Two-electron density-matrix bounds for triplet PH at 2.9 Å, (6e, 5o)

The bond is stretched from 1.44 to 2.9 Å. H is the Coulomb Hamiltonian of 6 electrons in the 5 natural orbitals of a ³A₂ CASSCF/cc-pVDZ solution, with 5 inner orbitals (3 a₁, 1 b₁, 1 b₂) kept full. This finite model is defined by its integrals in double precision, and its lower bounds say nothing about the continuum.

Orbitals (C2v labels; main atomic weights):
1 (a₁): P 3sσ
2 (a₁): σ; P 3p 50%, H 1s 50%
3 (b₁), 4 (b₂): P 3pπ
5 (a₁): σ*; P 3p 50%, H 1s 50%

The determinant Φ with occupations |22110⟩ and unpaired spins up lies at −341.0937 hartree. E is H's lowest triplet eigenvalue, in millihartree (mEh) from there, and −E will be called the correlation energy. How closely does each positivity condition bound E, and what does it forbid?

Energy bounds are rounded outwards (lower ones down, upper ones up). The gaps and percentages that follow come from the printed numbers, and are rounded up where marked ≤.

⟨H⟩ is linear in the one- and two-electron density matrices (the moments), so its minimum under conditions that every state obeys is a lower bound, here certified in interval arithmetic. The minimizing moments are called the optimum. With annihilators a, occupations n = a†a and their total N, ⟨B†B⟩ ≥ 0 for any linear combination B of monomials aa (D), a†a† (Q) or a†a (G). With S_z = S = 1, the sum rules are ⟨X(N↑ − 4)⟩ = ⟨X(N↓ − 2)⟩ = ⟨XS₊⟩ = 0 for X = 1 or a†a. They fix 6 ↑↑, 8 ↑↓ and 1 ↓↓ electron pairs, and 0, 3 and 3 hole pairs. The 165 distinct moments fill blocks of these sizes.
operators | A₁ | A₂ | B₁ | B₂
D, Q, ΔS_z = 0 | 11 | 2 | 6 | 6
D, Q, ΔS_z = ±1 | 3 | 1 | 3 | 3
G, ΔS_z = 0 | 22 | 4 | 12 | 12
G, ΔS_z = ±1 | 11 | 2 | 6 | 6

H couples Φ by V = 28 mEh to a function with occupations |21111⟩ that lies Δ = 40 above it, so those two alone reach about Δ/2 − √(V² + Δ²/4) = −14. Full CI (12 ³A₂ functions) gives a state Ψ with the leading weights |22110⟩ 0.5601, |21111⟩ 0.2260, |20112⟩ 0.2135, |02112⟩ 0.0002 and occupations 1.999, 1.347, 1.000, 1.000, 0.654. With such a weight, Φ may lie well above the Hartree–Fock determinant, which would make relative gaps look smaller. Ψ proves E ≤ −119.1475 and is numerically exact, so a lower bound's gap to that is its own slack.

In the ladder, Pauli caps each spin orbital at one electron. An eigenvalue is the least value of a condition's mean square over B with coefficients of norm 1, and the last column has those below −10⁻⁵ of the next two conditions, at each optimum.
conditions | E ≥ | gap | gap over −E | seconds | eigenvalues
D | −1431 | 1311.8525 | 1101% | 0.03 | Q −2.0, G −6.5
D+Pauli | −837 | 717.8525 | 602% | 0.02 | Q −1.0, G −3.3
DQ | −120.492 | 1.3445 | 1.1% | 0.03 | G −0.020
DG | −124.92 | 5.7725 | 4.8% | 0.05 | Q −0.035
DQG | −119.1476 | 0.0001 | ≤ 0.000084% | 0.05 | –

D alone lets orbital 1 [P 3sσ] hold 2.80 electrons, and Pauli closes 45% of the D gap.

The D+Pauli optimum violates Q, for example on orbitals 1 [P 3sσ], 2 [σ] and 5 [σ*]. Take B₁ = a†₂↑a†₅↑ and B₂ = a†₁↑a†₂↑.
rounded mean of | Ψ | D+Pauli
B₁†B₁ = (1−n₂↑)(1−n₅↑) = 1 − n₂↑ − n₅↑ + n₂↑n₅↑ | 0.000 | 0.610
B₂†B₂ = (1−n₁↑)(1−n₂↑) = 1 − n₁↑ − n₂↑ + n₁↑n₂↑ | 0.000 | 0.066
B₁†B₂ = (1 − n₂↑)a†₁↑a₅↑ | 0.000 | 1.310
In the last column the cross term's size exceeds the Cauchy–Schwarz limit √(0.610×0.066) = 0.201. For B = B₁ − B₂, ⟨B†B⟩ = 0.610 + 0.066 − 2×1.310 = −1.944, against 0.000 in Ψ. In all, Q closes 99.8% of the D+Pauli gap. Imposing this 2×2 block alone gives E ≥ −801, or 5.0% of the gain from Q. All of Q on these 3 orbitals gives E ≥ −600, or 33% of that gain.

The DQ optimum violates G, for example on orbitals 1 [P 3sσ], 2 [σ], 3 [P 3pπ] and 5 [σ*]. Take B₁ = a†₅↑a₃↑, B₂ = a†₂↓a₃↓ and B₃ = a†₁↓a₃↓.
rounded mean of | Ψ | DQ
B₁†B₁ = n₃↑(1−n₅↑) = n₃↑ − n₃↑n₅↑ | 0.617 | 0.617
B₂†B₂ = (1−n₂↓)n₃↓ = n₃↓ − n₂↓n₃↓ | 0.057 | 0.058
B₃†B₃ = (1−n₁↓)n₃↓ = n₃↓ − n₁↓n₃↓ | 0.000 | 0.001
B₁†B₂ = a†₃↑a₅↑a†₂↓a₃↓ = a†₂↓a†₃↑a₅↑a₃↓ | −0.178 | −0.181
B₁†B₃ = a†₃↑a₅↑a†₁↓a₃↓ = a†₁↓a†₃↑a₅↑a₃↓ | −0.004 | −0.014
B₂†B₃ = −n₃↓a†₁↓a₂↓ | 0.001 | −0.005
For B = B₁ + 3B₂ + 4B₃, the last column gives ⟨B†B⟩ = 0.617 + 9×0.058 + 16×0.001 − 6×0.181 − 8×0.014 − 24×0.005 = −0.163, against 0.054 in Ψ. In all, G closes 99.99% of the DQ gap. Imposing this 3×3 block alone gives E ≥ −120.441, or 3.8% of the gain from G. All of G on these 4 orbitals gives E ≥ −119.2393, or 93% of that gain.

The DG optimum violates Q, for example on orbitals 1 [P 3sσ], 2 [σ] and 5 [σ*]. Take B₁ = a†₂↓a†₅↑ and B₂ = a†₁↑a†₁↓.
rounded mean of | Ψ | DG
B₁†B₁ = (1−n₂↓)(1−n₅↑) = 1 − n₂↓ − n₅↑ + n₂↓n₅↑ | 0.056 | 0.054
B₂†B₂ = (1−n₁↑)(1−n₁↓) = 1 − n₁↑ − n₁↓ + n₁↑n₁↓ | 0.000 | 0.007
B₁†B₂ = a₅↑a₂↓a†₁↑a†₁↓ = a†₁↑a†₁↓a₅↑a₂↓ | 0.003 | 0.035
For B = B₁ − 2B₂, the last column gives ⟨B†B⟩ = 0.054 + 4×0.007 − 4×0.035 = −0.058, against 0.044 in Ψ. In all, Q closes 99.998% of the DG gap. Imposing this 2×2 block alone gives E ≥ −124.69, or 4.0% of the gain from Q. All of Q on these 3 orbitals gives E ≥ −122.10, or 49% of that gain.

The optima's moments, here and above, are uncertified. In this selection, n with no arrow counts both spins, and S is an orbital's spin.
rounded mean of | Ψ | DQG | DQ
n₁ | 1.999 | 1.999 | 1.996
n₂ | 1.347 | 1.347 | 1.349
n₃, n₄ | 1.000 | 1.000 | 1.000
n₅ | 0.654 | 0.654 | 0.655
a†₅↑a†₅↓a₂↓a₂↑ | −0.346 | −0.346 | −0.339
a†₅↑a†₅↓a₁↓a₁↑ | −0.011 | −0.011 | −0.028
a†₂↑a†₂↓a₁↓a₁↑ | 0.006 | 0.006 | 0.017
S₃·S₄ | 0.250 | 0.250 | 0.250
S₂·S₃ | −0.057 | −0.057 | −0.057

So −119.1476 ≤ E ≤ −119.1475.